5 particles with the logarithmic repulsion −ln r in a periodic 2D cell

5 identical classical particles lie in a periodic cell of area 5, which is a 1 : 3 rectangle. They and their images interact by v(r) = −ln r, in a uniform neutralizing background. Enclose e₀, the least value of the energy per particle e.

Bounds, including those on the frustration, are rounded outwards (lower ones down, upper ones up). Gaps come from the printed bounds.

The edges are 1.291, 3.873, and the wave exp(2πik·x) with indices (n₁ n₂) has k² = q/15, where q = 9n₁² + n₂². Take Ewald's split v = s + w with s = ½E₁(πr²), and let a hat denote the Fourier transform. Then e = b + ½ Σ s(r) + ½ Σ m ŵ(k). The first sum is over a particle's partners and images, averaged over particles, and the second over k ≠ 0, with m = |Σ exp(2πik·x)|²/25. The constant is b = [−ŝ(0) − w(0)]/2 = −0.68049. Both sums are nonnegative, and a particle's own images give 0.000436, so e₀ ≥ −0.6801.

A Bravais lattice fits if its reciprocal basis has integer indices with determinant ±5. The best found are:
basis | q | first three r (partners) | ½ Σ s | ½ Σ m ŵ | e, at most
(1 2) (1 −3) | 13, 18 | 0.931 (2), 1.095 (2), 1.291 (2) | 0.01227 | 0.01566 | −0.6525
(1 1) (0 5) | 10, 25 | 0.816 (2), 1.291 (4), 1.633 (2) | 0.0224 | 0.0304 | −0.6276
(1 0) (0 5) | 9, 25 | 0.775 (2), 1.291 (2), 1.506 (4) | 0.0293 | 0.0409 | −0.6102
(0 1) (5 0) | 1, 225 | 0.258 (2), 0.516 (2), 0.775 (2) | 0.771 | 2.240 | 2.34
None of 304 numerical descents beats the first.

Following Delsarte and Yudin, move a function g(x) = Σ g_k cos(2πk·x)/5 from the first sum to the second. Both stay nonnegative if g lies below s summed over images and g_k ≥ −ŵ(k), and the bound rises by [g₀ − g(0)]/2. Linear programs find g, and Taylor bounds on boxes prove the inequality. Gaps are relative to the 0.0280 between b and the upper bound. Unused waves have g_k = 0, so their ½ Σ m ŵ is dropped, which is listed for the best trial on the same scale. The relaxed (dual) optimum can give an unused wave an impossible m ≤ −0.002, and the first with k² < 5.5 is named.
q up to | waves | lower bound | gap | dropped | violated | seconds
4 | 4 | −0.6728 | 73% | 56% | m(0 3) = −0.33 | 0.1
10 | 12 | −0.6695 | 61% | 56% | m(1 4) = −0.29 | 0.2
16 | 18 | −0.6609 | 30% | 13% | m(1 4) = −0.30 | 0.09
25 | 28 | −0.6550 | 8.9% | 0.10% | m(1 5) = −0.20 | 0.05
49 | 54 | −0.6543 | 6.4% | under 0.1% | m(0 8) = −0.013 | 0.2
73 | 76 | −0.6543 | 6.4% | under 0.1% | m(0 9) = −0.087 | 0.1
So −0.6543 ≤ e₀ ≤ −0.6525.

Some waves of the best certificate, with m averaged over those related by symmetry (uncertified; 0 means zero within the solvers' tolerance):
indices | number | q | k | ŵ | ŵ + g_k | m, relaxed | m, trial
(0 1) | 2 | 1 | 0.258 | 1.94 | 1.95 | 0 | 0
(0 2) | 2 | 4 | 0.516 | 0.258 | 0.251 | 0 | 0
(0 3) | 2 | 9 | 0.775 | 0.0403 | 0.0287 | 0 | 0
(1 0) | 2 | 9 | 0.775 | 0.0403 | 0.0182 | 0 | 0
(1 1) | 4 | 10 | 0.816 | 0.0294 | 0.00994 | 0 | 0
(1 2) | 4 | 13 | 0.931 | 0.0121 | 0 | 0.42 | 0.50
(0 4) | 2 | 16 | 1.033 | 0.00523 | 0 | 0.10 | 0
(1 3) | 4 | 18 | 1.095 | 0.00306 | 0 | 0.63 | 0.50
(0 5) | 2 | 25 | 1.291 | 0.000508 | 0 | 0.73 | 1
(1 4) | 4 | 25 | 1.291 | 0.000508 | 0.00319 | 0 | 0
Over all waves, and from unrounded values, the trial's ½ Σ (ŵ + g_k) m is under 1% of the gap, and its pairs' s − g is the rest.

The infinite triangular crystal has e = −0.66056. This cell provably frustrates it, by between 0.0062 and 0.0081 per particle.